Local energies for two electrons on a graph of five sites and eight bonds

The bonds ⟨ij⟩ are 1–2, 1–3, 2–3, 2–4, 2–5, 3–4, 3–5, 4–5. An up and a down electron hop with amplitude −t, and have energy U on the same site and V on bonded sites. Enclose the lowest eigenvalue E₀ for
  (a) t = 2; U = 2; V = 1
  (b) t = 2; U = 12; V = 1
  (c) t = 1; U = −4; V = 1

Bounds are rounded outwards (lower ones down, upper ones up). Percentages come from the rounded numbers as printed.

(a) Let ψ depend on the particles' sites, in the order named. No off-diagonal element is positive, so by Perron–Frobenius some ground state is nonnegative and has every symmetry. Up to the site permutations (2 3) and (4 5), and exchanging the electrons, the amplitudes (with their weights) are ψ₁ on [1,1] (1), ψ₂ on [1,2] (4), ψ₃ on [1,4] (4), ψ₄ on [2,2] (2), ψ₅ on [2,3] (2), ψ₆ on [2,4] (8), ψ₇ on [4,4] (2), ψ₈ on [4,5] (2). The weight w counts the configurations that share an amplitude. H is symmetric for the squared norm Σ wψ², and ⟨H⟩ = Σ wψ(Hψ)/Σ wψ². On the amplitudes, H acts as
  (Hψ)₁ = 2ψ₁ − 8ψ₂
  (Hψ)₂ = −2ψ₁ − ψ₂ − 4ψ₃ − 2ψ₄ − 2ψ₅
  (Hψ)₃ = −4ψ₂ − 2ψ₃ − 4ψ₆
  (Hψ)₄ = −4ψ₂ + 2ψ₄ − 4ψ₅ − 8ψ₆
  (Hψ)₅ = −4ψ₂ − 4ψ₄ + ψ₅ − 8ψ₆
  (Hψ)₆ = −2ψ₃ − 2ψ₄ − 2ψ₅ − 3ψ₆ − 2ψ₇ − 2ψ₈
  (Hψ)₇ = −8ψ₆ + 2ψ₇ − 4ψ₈
  (Hψ)₈ = −8ψ₆ − 4ψ₇ + ψ₈
The row sums are −6, −11, −10, −14, −15, −13, −10, −11, so E₀ ≥ −15 (Gershgorin).

For any positive ψ, the lowest level is a weighted average of the entry-by-entry ratios Hψ/ψ, as the overlap of ψ with that nonnegative ground state shows. So the least ratio is a lower bound (Barta), while ⟨H⟩ is an upper bound. ψ = (3, 4, 4, 6, 6, 5, 4, 4) gives Hψ = (−26, −50, −44, −68, −74, −63, −48, −52), with ratios of about −8.67, −12.5, −11, −11.33, −12.33, −12.6, −12, −13. The least gives E₀ ≥ −13, and ⟨H⟩ = (−78 − 800 − 704 − 816 − 888 − 2520 − 384 − 416)/(9 + 64 + 64 + 72 + 72 + 200 + 32 + 32) = −6606/545 ≤ −12.1211.

ψ = (7, 12, 11, 18, 19, 16, 13, 14) gives Hψ = (−82, −144, −134, −216, −229, −198, −158, −166), with ratios of about −11.71, −12, −12.18, −12, −12.05, −12.375, −12.15, −11.86. The least gives E₀ ≥ −99/8 = −12.375, and ⟨H⟩ = (−574 − 6912 − 5896 − 7776 − 8702 − 25344 − 4108 − 4648)/(49 + 576 + 484 + 648 + 722 + 2048 + 338 + 392) ≤ −12.1666.

Hence −12.375 ≤ E₀ ≤ −12.1666, a gap of 1.7% of the trial energy's depth below the best unsymmetrized configuration (at 0). Numerically (uncertified) E₀ ≈ −12.1693, so the lower bound has 99% of the slack.

(b) Now
  (Hψ)₁ = 12ψ₁ − 8ψ₂
  (Hψ)₂ = −2ψ₁ − ψ₂ − 4ψ₃ − 2ψ₄ − 2ψ₅
  (Hψ)₃ = −4ψ₂ − 2ψ₃ − 4ψ₆
  (Hψ)₄ = −4ψ₂ + 12ψ₄ − 4ψ₅ − 8ψ₆
  (Hψ)₅ = −4ψ₂ − 4ψ₄ + ψ₅ − 8ψ₆
  (Hψ)₆ = −2ψ₃ − 2ψ₄ − 2ψ₅ − 3ψ₆ − 2ψ₇ − 2ψ₈
  (Hψ)₇ = −8ψ₆ + 12ψ₇ − 4ψ₈
  (Hψ)₈ = −8ψ₆ − 4ψ₇ + ψ₈
The row sums are 4, −11, −10, −4, −15, −13, 0, −11, so E₀ ≥ −15.

ψ = (2, 4, 4, 4, 6, 5, 3, 5) gives Hψ = (−8, −44, −44, −32, −66, −59, −24, −47), with ratios −4, −11, −11, −8, −11, −11.8, −8, −9.4. The least gives E₀ ≥ −59/5 = −11.8, and ⟨H⟩ = (−16 − 704 − 704 − 256 − 792 − 2360 − 144 − 470)/(4 + 64 + 64 + 32 + 72 + 200 + 18 + 50) = −389/36 ≤ −10.8055.

ψ = (4, 11, 11, 10, 17, 14, 7, 12) gives Hψ = (−40, −117, −122, −104, −179, −156, −76, −128), with ratios of about −10, −10.64, −11.09, −10.4, −10.53, −11.14, −10.86, −10.67. The least gives E₀ ≥ −78/7 ≥ −11.1429, and ⟨H⟩ = (−160 − 5148 − 5368 − 2080 − 6086 − 17472 − 1064 − 3072)/(16 + 484 + 484 + 200 + 578 + 1568 + 98 + 288) ≤ −10.8853.

Hence −11.1429 ≤ E₀ ≤ −10.8853, a gap of 2.4% of the trial energy's depth below the best unsymmetrized configuration (at 0). Numerically E₀ ≈ −10.8923, so the lower bound has 97% of the slack.

(c) Now
  (Hψ)₁ = −4ψ₁ − 4ψ₂
  (Hψ)₂ = −ψ₁ − 2ψ₃ − ψ₄ − ψ₅
  (Hψ)₃ = −2ψ₂ − ψ₃ − 2ψ₆
  (Hψ)₄ = −2ψ₂ − 4ψ₄ − 2ψ₅ − 4ψ₆
  (Hψ)₅ = −2ψ₂ − 2ψ₄ + ψ₅ − 4ψ₆
  (Hψ)₆ = −ψ₃ − ψ₄ − ψ₅ − ψ₆ − ψ₇ − ψ₈
  (Hψ)₇ = −4ψ₆ − 4ψ₇ − 2ψ₈
  (Hψ)₈ = −4ψ₆ − 2ψ₇ + ψ₈
The row sums are −8, −5, −5, −12, −7, −6, −10, −5, so E₀ ≥ −12.

ψ = (2, 2, 2, 6, 4, 3, 5, 3) gives Hψ = (−16, −16, −12, −48, −24, −23, −38, −19), with ratios of about −8, −8, −6, −8, −6, −7.67, −7.6, −6.33. The least gives E₀ ≥ −8, and ⟨H⟩ = (−32 − 128 − 96 − 576 − 192 − 552 − 380 − 114)/(4 + 16 + 16 + 72 + 32 + 72 + 50 + 18) = −207/28 ≤ −7.3928.

ψ = (6, 5, 4, 15, 8, 7, 12, 7) gives Hψ = (−44, −37, −28, −114, −60, −53, −90, −45), with ratios of about −7.33, −7.4, −7, −7.6, −7.5, −7.57, −7.5, −6.43. The least gives E₀ ≥ −38/5 = −7.6, and ⟨H⟩ = (−264 − 740 − 448 − 3420 − 960 − 2968 − 2160 − 630)/(36 + 100 + 64 + 450 + 128 + 392 + 288 + 98) = −5795/778 ≤ −7.4485.

Hence −7.6 ≤ E₀ ≤ −7.4485, a gap of 4.4% of the trial energy's depth below the best unsymmetrized configuration (at −4). Numerically E₀ ≈ −7.4607, so the lower bound has 92% of the slack.